Magnetization steps of spins 1 on a polyhedron of 4 triangles and 3 quadrilaterals

All 7 sites have spin s = 1. H = Σ J Sᵢ·Sⱼ over 12 bonds:
J = 1 on 1–2, 1–4, 1–7, 2–3, 2–6, 3–4, 3–5, 4–5, 4–7, 5–6, 5–7, 6–7
Bound the lowest energy E(S) of each total spin. With M the total Sᶻ, which M are provably the ground state's in H − hM?

Bounds on E(S) are rounded outwards (lower ones down, upper ones up), and the largest ε is rounded up. Gaps, steps and percentages come from the printed numbers.

The polarized state has E(7) = 12×1 = 12. A magnon Σ uᵢS⁻ᵢ lowers this by ε if εuᵢ = Σⱼ J sⱼ(uᵢ − uⱼ). Here Σⱼ J sⱼ is 3 on {1,2,3,6} and 4 on {4,5,7}, which leads to ε(ε² − 8ε + 14)³ = 0. The largest ε is the top root of ε² − 8ε + 14, just under 5.4143 (3-fold). With each spin split into 2s spins 1/2, magnons are bosons whose hard cores and SᶻSᶻ repulsion (J > 0) only raise the energy, so E(7 − k) ≥ 12 − 5.4143k, and ε is the saturation field.

For S = 2, split H − 2M into solvable pieces, whose minima add up to a lower bound. S(A) sums the spins on the sites A, and a ⊗ b → c gives the sizes of two spins and of their sum. M′ is a piece's own M:
  (1/3) S₁·S₂ − (1/3)M′ is least at 1 ⊗ 1 → 0: (1/3)×(−2) − (1/3)×0 = −2/3; likewise S₂·S₃ and S₂·S₆
  (1/6) S₂·S(1,3) − (1/3)M′ is least at 1 ⊗ 2 → 1: (1/6)×(−3) − (1/3)×1 = −5/6; likewise S₂·S(1,6) and S₂·S(3,6)
  (1/3) S₂·S(1,3,6) is least at 1 ⊗ 3 → 2: (1/3)×(−4) = −4/3
  (1/2) S(1,4,7)² − M′ is least at spin 0: (1/2)×0 − 1×0 = 0; likewise S(3,4,5)² and S(5,6,7)²
Bonds in several pieces get their full J: 2×1/3 + 2×1/6 = 1 on 1–2 (and bonds equivalent by symmetry). The pieces' fields total 1 + 3×1/3 = 2 on 1, 3, 6; 6×1/3 = 2 on 2; 2×1 = 2 on 4, 5, 7. Subtract the squares' s(s+1) terms, 9. The sum is −3×2/3 − 3×5/6 − 4/3 − 9 = −89/6, so at M = S, E(S) ≥ −89/6 + 2S.

A moment bound minimizes ⟨H⟩ requiring only ⟨O†O⟩ ≥ 0 for spin polynomials O of a given degree (at degree 3, scalars and vectors on connected sites), and that S² acts as S(S+1) in the moments used. From degree 2 it also uses two facts about a sector's lowest state: ⟨[H, Sᵢ·Sⱼ×Sₖ]⟩ = 0, and ⟨[O, [H, O]]⟩ ≥ 0 for O = Σ c Sᵢ·Sⱼ. At S = 2 the sizes are 6 (<0.1 s), 56 (<0.1 s) and 266 (0.2 s) moments. Certified bounds on E(S), with the pieces retuned for each S:
S | multiplets | magnons ≥ | pieces ≥ | degree 1 ≥ | degree 2 ≥ | degree 3 ≥ | trial ≤
6 | 6 | 6.585 | 6.000 | 2.343 | 6.316 | 6.546 | 6.586
5 | 21 | 1.171 | 0.428 | −2.298 | 1.443 | 1.630 | 1.823
4 | 49 | −4.243 | −4.000 | −6.165 | −2.621 | −2.432 | −2.200
3 | 84 | −9.658 | −8.000 | −9.259 | −5.868 | −5.679 | −5.461
2 | 105 | −15.072 | −10.834 | −11.580 | −8.293 | −8.100 | −7.956
1 | 91 | −20.486 | −12.834 | −13.127 | −9.886 | −9.663 | −9.524
0 | 36 | −25.901 | −13.000 | −13.805 | −10.623 | −10.303 | −10.255

Relative to the spectrum's width, about 12 + 10.255 = 22.255, the worst gaps to the trial energies are 70% for magnons (at S = 0), 15% for pieces (at S = 1), 19% for degree 1 (at S = 6), 1.9% for degree 2 (at S = 4) and 1.0% for degree 3 (at S = 4).

M = S is lowest wherever its trial energy − hS is below the lower bound − hS′ of every other spin S′. That proves these steps below saturation:
  M = 0 between h = 0 and −9.663 + 10.255 = 0.592
  M = 1 between h = −9.524 + 10.303 = 0.779 and −8.1 + 9.524 = 1.424
  M = 2 between h = −7.956 + 9.663 = 1.707 and −5.679 + 7.956 = 2.277
  M = 3 between h = −5.461 + 8.1 = 2.639 and −2.432 + 5.461 = 3.029
  M = 4 between h = −2.2 + 5.679 = 3.479 and 1.63 + 2.2 = 3.83
  M = 5 between h = 1.823 + 2.432 = 4.255 and 6.585 − 1.823 = 4.762
  M = 6 between h = 6.586 − 1.63 = 4.956 and 12 − 6.586 = 5.414
The widest of these, at 1/7 of the full M, spans 12% of the saturation field.